Two-orbital bosons with pair exchange on the nbo net at filling 1/2

Each site of the infinite nbo net (the face and edge centres of a cubic lattice, with square-planar bonds) holds any number of bosons a and b, with n = n_a + n_b. A site has 4 neighbours.
H = −Σ_⟨ij⟩ K_ij + Σ u_i, with K_ij = a_i†a_j + b_i†b_j + h.c. and u = 30n(n − 1) − 10(a†² + b†²)(a² + b²).
Bound e, the lowest energy per site at mean density ⟨n⟩ = 1/2.

Bounds and percentage ranges are rounded outwards (lower ends down, upper ends up). Gaps and other percentages come from the printed numbers.

Anderson's bound writes H as a sum of overlapping cluster Hamiltonians h, each at least its lowest level. Single bonds need no chemical potential here. Each h conserves N = Σ n, so small N can be diagonalized (levels at or near the minimum are rounded down, to certified floors). For the tail of large N, h is bounded by a sum of one-site floors, since ±K_ij ≤ n_i + n_j, and (a†² + b†²)(a² + b²) ≤ n² gives u ≥ −30n + 20n².
A bond has h = −K₁₂ + ¼(u₁ + u₂). On |b, b⟩, |a, b⟩, |a, a⟩, |b², 0⟩, |ab, 0⟩, |a², 0⟩ (symmetrized) it is [0, 0, 0, −2, 0, 0; 0, 0, 0, 0, −2, 0; 0, 0, 0, 0, 0, −2; −2, 0, 0, 10, 0, −5; 0, −2, 0, 0, 15, 0; 0, 0, −2, −5, 0, 10]. For N = 0…2 the lowest levels are 0, −1.0001, −0.702. For whole n the floor is 5n² − 8.5n ≥ 6.6n − 10.2 on each end, so h ≥ 6.6N − 20.4, which is at least −0.6 from N = 3 on. So e ≥ 2 × (−1.0001) ≥ −2.001.

For the star of bonds around a site, let h be 0.52u + 0.43n at the centre, plus the mean of 0.48u + 0.28n − 2K over its 4 neighbours. For N = 0…5 the lowest levels are 0, −0.766, −1.0559, −1.0552, −0.843, −0.058, and none is below 2.085 from there to N = 8. For whole n the floor is 10.4n² − 17.17n ≥ 5n − 11.77 on the centre and 2.4n² − 4.03n ≥ 5n − 8.46 on each of 4 tips, so h ≥ 5N − 45.61, which is at least −0.61 from N = 9 on. The stars add up to H with u replaced by u + 0.71n, so e ≥ −0.355 − 1.0559 ≥ −1.411.

Trial states bound e from above. The best Gutzwiller product of one-site states that was found has probabilities P(0), P(1), … ≈ 0.506, 0.489, 0.005, <0.001, … with a condensate amplitude of 0.56. From its unrounded amplitudes, on-site energy 0.134 and hopping −1.269 give e ≤ −1.135. Products of clusters of 2 sites, holding 1/4 of the bonds, give −1.156. Those of 4 sites, holding 3/8 of the bonds, give −1.167.

In the table, a cluster's bonds first have equal weights within a class, each with its share of its ends. Then each u, n and bond gets its own weight. The chemical potential is optimized for every entry. Sectors up to the listed N are certified one by one, on symmetric states, which hold the lowest level by Perron–Frobenius. Gaps from the reweighted bounds to −1.167 are relative to T = 1.30, the size of the hopping energy in the cluster product.
clusters | sites | N ≤ | states in the largest sector | e ≥ (equal) | e ≥ (reweighted) | gap | seconds
bonds | 2 | 18 | 670 | −2.001 | −2.001 | 64% | 0.3
pairs of adjacent bonds | 3 | 5 | 136 | −1.581 | −1.581 | 32% | 0.1
stars | 5 | 8 | 1813 | −1.414 | −1.411 | 19% | 0.4
hexagons | 6 | 9 | 14450 | −1.469 | −1.469 | 23% | 1

Once averaged over the lattice's symmetries, a state has the same ⟨n⟩, ⟨u⟩ and ⟨K⟩ throughout each class, and reweighting exploits that. The optimum of the equally weighted stars has these uncertified averages:
part | averages | its best share of the class's u or K
α: 1 site of degree 4 | ⟨n⟩ = 0.53, ⟨u⟩ = 0.169 | 0.52
β: 4 sites of degree 1 | ⟨n⟩ = 0.47, ⟨u⟩ = 0.130 | 0.48
4 bonds α–β | ⟨K⟩ = 0.78 | 1.00
After reweighting, ⟨u⟩ = 0.146 on sites and ⟨K⟩ = 0.78 on bonds. Leaving the weights of n or of u unoptimized gives −1.413 or −1.411. With all weights free, also making equivalent sites agree on every P(n) up to n = 4 adds nothing visible. At the reweighted optimum (−1.411) the 5-site cluster has N = 2 and 3 with weights 0.50 and 0.50, and P(n) ≈ 0.507, 0.486, 0.007, <0.001, … on a site of degree 4, against 0.505, 0.490, 0.005, <0.001, … in the cluster product. Thus −1.411 ≤ e ≤ −1.167, and the Gutzwiller bound is too high by 2.4% to 22% of T.

With the hopping scaled by s, using reweighted stars:
s | e ≥ | Gutzwiller e ≤
1/4 | −0.320 | −0.258
1/2 | −0.665 | −0.533
3/4 | −1.029 | −0.826
5/4 | −1.807 | −1.460
3/2 | −2.215 | −1.800
2 | −3.060 | −2.518
As e is concave in s, the true hopping energy at s = 1 is at least (−3.06 + 1.167)/1 = −1.893 and at most (−1.167 + 0.32)/0.75 < −1.129.